Levels of a rounded cone, bounded by its classical partition function

In the continuum in three dimensions, H = −∇² + V(r) (ħ = 1, mass ½), with V(r) = 0.2√(1 + r²). Bound the lowest level E for ℓ = 0, 1, 2, 3, 5, 6 and 9, from integrals of the Boltzmann factor e^(−tV). Errors, in brackets, are relative to the kinetic energy.

Bounds are rounded outwards (lower ones down, upper ones up). Errors come from the printed numbers, unless stated otherwise.

Dividing out r^ℓ makes each of these levels a ground state in D = 3 + 2ℓ dimensions. There the classical partition function is Z = cJ/t^(D/2), with J = ∫r^(D−1) e^(−tV) dr and c = 2^(1−D)/Γ(D/2). Golden–Thompson gives e^(−tE) ≤ Z for every t (Symanzik's bound). One can instead bound the kinetic energy by the density's entropy (log-Sobolev), and then use Gibbs' variational principle. That raises the bound to E ≥ (D ln(e/2) − ln Z)/t, which is exact for an oscillator. For comparison, Hardy's inequality gives E ≥ min[V + 0.25(D − 2)²/r²]. From above, ψ = e^(−tV/2) has the energy ⟨V⟩ + 0.25t²⟨V′²⟩, where V′ = 0.2r/√(1 + r²). Integrals are enclosed in interval arithmetic, and errors are measured from the middle of a validated node count's interval.

For ℓ = 0, D = 3, c = 1/(2√π) and 0.84265 < E < 0.84266, with a kinetic energy near 0.255.
- Hardy's inequality gives the minimum of V + 0.25/r², at r ≈ 1.4, so E ≥ 0.471 (146%).
- Symanzik, at t = 7.5: J ≈ 0.3891 and ln Z ≈ −5.232, so E ≥ 0.697 (57%).
- Log-Sobolev, at t = 6: J ≈ 0.869024, so tE is at least about 0.92056 + 4.09354, and E ≥ 0.8356 (2.8%). Numerically, Gibbs' step causes 80% of the unrounded error.
- The trial state, at t = 5.8: ⟨V⟩ ≈ 0.5988 and ⟨V′²⟩ ≈ 0.0320286, so E ≤ 0.869 (10%).

The log-Sobolev bound in the other sectors:
ℓ | c | t | J | ln Z | lower
1 | 1/(12√π) | 6.7 | 4.51252 | −6.30568 | 1.1701 (2.2%)
2 | 1/(120√π) | 7.4 | 38.8407 | −8.70557 | 1.4666 (1.8%)
3 | 1/(1680√π) | 7.9 | 564.231 | −10.96433 | 1.7374 (1.5%)
5 | 1/(665280√π) | 8.9 | 233490 | −15.82877 | 2.2267 (1.1%)
6 | 1/(17297280√π) | 9.3 | 6991800 | −18.20328 | 2.4522 (0.96%)
9 | 1/(670442572800√π) | 10.3 | 5.61184×10¹¹ | −25.23777 | 3.0758 (0.71%)

The other two lower bounds, the trial state's upper bound, and the true level with its uncertified kinetic energy:
ℓ | Hardy | Symanzik | trial state | E between | ⟨T⟩
1 | 0.881 (79%) | 0.965 (57%) | 1.209 (8.2%) | 1.17828 and 1.17829 | 0.374
2 | 1.215 (55%) | 1.204 (57%) | 1.506 (6.5%) | 1.47504 and 1.47505 | 0.477
3 | 1.509 (42%) | 1.423 (57%) | 1.776 (5.3%) | 1.74577 and 1.74578 | 0.570
5 | 2.028 (28%) | 1.820 (56%) | 2.264 (4.0%) | 2.23464 and 2.23465 | 0.736
6 | 2.264 (24%) | 2.002 (56%) | 2.488 (3.5%) | 2.45997 and 2.45998 | 0.812
9 | 2.90 (18%) | 2.51 (56%) | 3.110 (2.6%) | 3.08304 and 3.08305 | 1.02

Hardy beats Symanzik for ℓ = 2, 3, 5, 6 and 9, but never beats log-Sobolev here.